Lower bounds from smaller clusters, for an exciton on a neutral donor with hole mass 1.25 and electron mass 1

Four point charges move in continuous three-dimensional space, with H = Σ pᵢ²/2mᵢ + Σᵢ<ⱼ qᵢqⱼ/rᵢⱼ and ħ = 1. Particles 1 to 4 have charges +1, +1, −1, −1 and masses ∞, 1.25, 1, 1. E is the bottom of the spectrum, with identical particles symmetric in space. Labels such as 13 name groups of particles. Bound E by splitting H.

Bounds are rounded outwards (lower ones down, upper ones up). Gaps, and percentages of them, come from the printed numbers.

If H is split into pieces, E is at least the sum of their ground energies. An attraction −g/r with kinetic energy νk²/2, where the momentum k is conjugate to the separation, has the ground energy −g²/(2ν). An isolated pair has ν = 1/mᵢ + 1/mⱼ:
attracting pairs | g | ν | energy alone
13, 14 | 1 | 1 | −0.5
23, 24 | 1 | 1.8 | −5/18

Drop the repulsions (12, 34) and divide each particle's kinetic energy equally among its attractions. Rounded down, the pairs get ν₁₃ = ν₁₄ = 0.5; ν₂₃ = ν₂₄ = 0.9, so E ≥ −½[2 × 1/0.5 + 2 × 1/0.9] ≥ −3.1112. Better, particle 2 gives 0.5 to 23 and 0.5 to 24; 3 gives 0.7 to 13 and 0.3 to 23; 4 gives 0.7 to 14 and 0.3 to 24. Then ν₁₃ = ν₁₄ = ν₂₃ = ν₂₄ = 0.7, and E ≥ −½[4 × 1/0.7] ≥ −2.8572.

Any combination Σcₙpₙ with cⱼ − cᵢ = 1 (and c₁ = 0) is conjugate to the separation of i and j. A semidefinite program picks
k₁₃ = 0.237p₂ + p₃ + 0.057p₄, ν₁₃ = 0.794
k₁₄ = 0.237p₂ + 0.057p₃ + p₄, ν₁₄ = 0.794
k₂₃ = −0.577p₂ + 0.423p₃ − 0.1p₄, ν₂₃ = 1.067
k₂₄ = −0.577p₂ − 0.1p₃ + 0.423p₄, ν₂₄ = 1.067
To three decimals, Σνk² is 0.8p₂² + 0.998p₃² + 0.998p₄², and twice the kinetic energy is 0.8p₂² + p₃² + p₄². Unrounded, the latter minus the former is positive semidefinite. So E ≥ −½[2 × 1/0.794 + 2 × 1/1.067] ≥ −2.1967.

A triple can also keep part of a repulsion. Each takes a positive part of the kinetic form, which fixes its three ν (rounded here, with their shares of the isolated values; the rest of each is spent in triples that lack that pair). Its energy is at least inf (hφ)/φ for its Hamiltonian h and any φ > 0 (Barta). Here log φ is a polynomial of 255 terms in compactified distances, and Bernstein expansions verify the infimum. With optimized shares:
134: potential −0.61/r₁₃ − 0.61/r₁₄ + 0.66/r₃₄, with ν₁₃ = 0.5131 (51%), ν₁₄ = 0.5131 (51%), ν₃₄ = 0.7545 (38%). Its pair 13 alone would have −0.3626, and the triple is above −0.36696.
234: potential −0.35/r₂₃ − 0.35/r₂₄ + 0.34/r₃₄, with ν₂₃ = 0.5586 (31%), ν₂₄ = 0.5586 (31%), ν₃₄ = 0.0236 (1.2%). Its pair 23 alone would have −0.1096, and the triple is above −0.12910.
123 (and likewise 124): potential −0.39/r₁₃ − 0.65/r₂₃ + 0.5/r₁₂, with ν₁₃ = 0.4612 (46%), ν₂₃ = 0.9483 (53%), ν₁₂ = 0.1210 (15%). Its pair 23 alone would have −0.2228, and the triple is above −0.22583.
So E ≥ −0.36696 − 0.12910 − 2 × 0.22583 ≥ −0.9478.

Alternatively, keep all six forces. At each distance R of its nuclei, a hydrogen molecule's electrons lie above the clamped curve W(R), which includes 1/R and is bounded below separately. Let −ε(s) be the resulting lower bound on the nuclear motion sk²/2 + W, so that ε(0) = 1.1746. Let 3 and 4 play the molecule's electrons, with an inverse mass of at least a = 1, and keep only the relative motion of 1 and 2, whose inverse masses, rounded down, add up to ν = 0.8. Scaling gives s = ν/a ≥ 0.8, and E ≥ −ε/a = −1.0118/1 ≥ −1.0118. The value ε = 1.0118 isn't set by the well, but is all that is proved about W beyond R = 170.

From above, 200 correlated Gaussians give E ≤ −0.8199, in ball arithmetic. Relative to that energy:
pieces | E ≥ | gap | seconds
pairs, equal shares | −3.1112 | 279% | –
pairs, tuned shares | −2.8572 | 248% | –
pairs, mixed momenta | −2.1967 | 168% | 0.02
triples | −0.9478 | 16% | 51
one hydrogen molecule | −1.0118 | 23% | –
Thus −0.9478 ≤ E ≤ −0.8199, from the row for triples. Triples close 91% of the gap that pairs leave.

The rest is uncertified. The triples' own trial energies add up to −0.9397, so up to about 6.3% of their gap comes from bounding them, and the rest from the splitting. With the repulsions dropped, the best triples would give about −2.11. In the Gaussian state the repulsion is 0.374 (12) and 0.382 (34), or 55% of the pairs' gap of 1.3768. Each triple's mean in that state exceeds its bound. The last column is the loss, relative to |E|, of the best splitting without that triple and its copies.
triple | mean | excess, over all copies | loss without it
134 | −0.32932 | 0.03764 | 26%
234 | −0.09168 | 0.03742 | 14%
123 (×2) | −0.19947 | 0.05272 | 67%

The relaxations' optimal ⟨1/r⟩, beside the Gaussian state's:
pairs | coupling | pairs' optimum | triples' optimum | Gaussians
12 | +1 | dropped | 0.34 | 0.374
13, 14 | −1 | 1.26 | 0.75 | 0.738
23, 24 | −1 | 0.937 | 0.51 | 0.460
34 | +1 | dropped | 0.28 | 0.382